Local energies for the transverse-field Ising model on the complete bipartite graph of 2 + 3 sites

The bonds ⟨ij⟩ are 1–3, 1–4, 1–5, 2–3, 2–4, 2–5. With Pauli matrices, H = Σ J ZᵢZⱼ − Σ h Xᵢ. Enclose the lowest eigenvalue E₀ for
  (a) J = 1; h = 1 on sites 1, 2 and 4 elsewhere
  (b) J = 2; h = 3 on sites 1, 2 and 2 elsewhere
  (c) J = −1; h = 2

Bounds are rounded outwards (lower ones down, upper ones up). Percentages come from the rounded numbers as printed.

(a) No off-diagonal element is positive, so by Perron–Frobenius some ground state is nonnegative and has every symmetry. Up to the site permutations (3 4 5), (1 2) and (3 4), and flipping all spins, the amplitudes (with their weights) are ψ₁ on ↑↑↑↑↑ (2), ψ₂ on ↓↑↑↑↑ (4), ψ₃ on ↑↑↓↑↑ (6), ψ₄ on ↓↓↑↑↑ (2), ψ₅ on ↓↑↓↑↑ (12), ψ₆ on ↑↑↓↓↑ (6). The weight w counts the configurations that share an amplitude. H is symmetric for the squared norm Σ wψ², and ⟨H⟩ = Σ wψ(Hψ)/Σ wψ². On the amplitudes, H acts as
  (Hψ)₁ = 6ψ₁ − 2ψ₂ − 12ψ₃
  (Hψ)₂ = −ψ₁ − ψ₄ − 12ψ₅
  (Hψ)₃ = −4ψ₁ + 2ψ₃ − 2ψ₅ − 8ψ₆
  (Hψ)₄ = −2ψ₂ − 6ψ₄ − 12ψ₆
  (Hψ)₅ = −4ψ₂ − ψ₃ − 8ψ₅ − ψ₆
  (Hψ)₆ = −8ψ₃ − 4ψ₄ − 2ψ₅ − 2ψ₆
The row sums are −8, −14, −12, −20, −14, −16, so E₀ ≥ −20 (Gershgorin).

For any positive ψ, the lowest level is a weighted average of the entry-by-entry ratios Hψ/ψ, as the overlap of ψ with that nonnegative ground state shows. So the least ratio is a lower bound (Barta), while ⟨H⟩ is an upper bound. ψ = (2, 3, 3, 6, 3, 4) gives Hψ = (−30, −44, −40, −90, −43, −62), with ratios of about −15, −14.67, −13.33, −15, −14.33, −15.5. The least gives E₀ ≥ −31/2 = −15.5, and ⟨H⟩ = (−120 − 528 − 720 − 1080 − 1548 − 1488)/(8 + 36 + 54 + 72 + 108 + 96) = −2742/187 ≤ −14.6631.

ψ = (3, 4, 4, 9, 4, 6) gives Hψ = (−38, −60, −60, −134, −58, −88), with ratios of about −12.67, −15, −15, −14.89, −14.5, −14.67. The least gives E₀ ≥ −15, and ⟨H⟩ = (−228 − 960 − 1440 − 2412 − 2784 − 3168)/(18 + 64 + 96 + 162 + 192 + 216) = −2748/187 ≤ −14.6951.

ψ = (26, 38, 38, 87, 37, 57) gives Hψ = (−376, −557, −558, −1282, −543, −840), with ratios of about −14.46, −14.66, −14.68, −14.74, −14.68, −14.74. The least gives E₀ ≥ −280/19 ≥ −14.7369, and ⟨H⟩ = (−19552 − 84664 − 127224 − 223068 − 241092 − 287280)/(1352 + 5776 + 8664 + 15138 + 16428 + 19494) ≤ −14.7023.

Hence −14.7369 ≤ E₀ ≤ −14.7023, a gap of 0.40% of the trial energy's depth below the best unsymmetrized configuration (at −6). Numerically (uncertified) E₀ ≈ −14.7026, so the lower bound has over 99% of the slack.

(b) Now
  (Hψ)₁ = 12ψ₁ − 6ψ₂ − 6ψ₃
  (Hψ)₂ = −3ψ₁ − 3ψ₄ − 6ψ₅
  (Hψ)₃ = −2ψ₁ + 4ψ₃ − 6ψ₅ − 4ψ₆
  (Hψ)₄ = −6ψ₂ − 12ψ₄ − 6ψ₆
  (Hψ)₅ = −2ψ₂ − 3ψ₃ − 4ψ₅ − 3ψ₆
  (Hψ)₆ = −4ψ₃ − 2ψ₄ − 6ψ₅ − 4ψ₆
The row sums are 0, −12, −8, −24, −12, −16, so E₀ ≥ −24.

ψ = (1, 2, 1, 5, 1, 2) gives Hψ = (−6, −24, −12, −84, −17, −28), with ratios −6, −12, −12, −16.8, −17, −14. The least gives E₀ ≥ −17, and ⟨H⟩ = (−12 − 192 − 72 − 840 − 204 − 336)/(2 + 16 + 6 + 50 + 12 + 24) = −828/55 ≤ −15.0545.

ψ = (2, 6, 3, 20, 4, 7) gives Hψ = (−30, −90, −44, −318, −58, −104), with ratios of about −15, −15, −14.67, −15.9, −14.5, −14.86. The least gives E₀ ≥ −159/10 = −15.9, and ⟨H⟩ = (−120 − 2160 − 792 − 12720 − 2784 − 4368)/(8 + 144 + 54 + 800 + 192 + 294) = −5736/373 ≤ −15.3780.

ψ = (7, 20, 9, 72, 12, 22) gives Hψ = (−90, −309, −138, −1116, −181, −340), with ratios of about −12.86, −15.45, −15.33, −15.5, −15.08, −15.45. The least gives E₀ ≥ −31/2 = −15.5, and ⟨H⟩ = (−1260 − 24720 − 7452 − 160704 − 26064 − 44880)/(98 + 1600 + 486 + 10368 + 1728 + 2904) ≤ −15.4259.

Hence −15.5 ≤ E₀ ≤ −15.4259, a gap of 2.2% of the trial energy's depth below the best unsymmetrized configuration (at −12). Numerically E₀ ≈ −15.4297, so the lower bound has 95% of the slack.

(c) Now
  (Hψ)₁ = −6ψ₁ − 4ψ₂ − 6ψ₃
  (Hψ)₂ = −2ψ₁ − 2ψ₄ − 6ψ₅
  (Hψ)₃ = −2ψ₁ − 2ψ₃ − 4ψ₅ − 4ψ₆
  (Hψ)₄ = −4ψ₂ + 6ψ₄ − 6ψ₆
  (Hψ)₅ = −2ψ₂ − 2ψ₃ − 4ψ₅ − 2ψ₆
  (Hψ)₆ = −4ψ₃ − 2ψ₄ − 4ψ₅ + 2ψ₆
The row sums are −16, −10, −12, −4, −10, −8, so E₀ ≥ −16.

ψ = (5, 3, 3, 2, 2, 2) gives Hψ = (−60, −26, −32, −12, −24, −20), with ratios of about −12, −8.67, −10.67, −6, −12, −10. The least gives E₀ ≥ −12, and ⟨H⟩ = (−600 − 312 − 576 − 48 − 576 − 240)/(50 + 36 + 54 + 8 + 48 + 24) = −588/55 ≤ −10.6909.

ψ = (19, 8, 10, 4, 7, 6) gives Hψ = (−206, −88, −110, −44, −76, −64), with ratios of about −10.84, −11, −11, −11, −10.86, −10.67. The least gives E₀ ≥ −11, and ⟨H⟩ = (−7828 − 2816 − 6600 − 352 − 6384 − 2304)/(722 + 256 + 600 + 32 + 588 + 216) ≤ −10.8881.

ψ = (88, 38, 47, 19, 33, 28) gives Hψ = (−962, −412, −514, −206, −358, −302), with ratios of about −10.93, −10.84, −10.94, −10.84, −10.85, −10.79. The least gives E₀ ≥ −514/47 ≥ −10.9362, and ⟨H⟩ = (−169312 − 62624 − 144948 − 7828 − 141768 − 50736)/(15488 + 5776 + 13254 + 722 + 13068 + 4704) = −4976/457 ≤ −10.8884.

Hence −10.9362 ≤ E₀ ≤ −10.8884, a gap of 0.98% of the trial energy's depth below the best unsymmetrized configuration (at −6). Numerically E₀ ≈ −10.8888, so the lower bound has over 99% of the slack.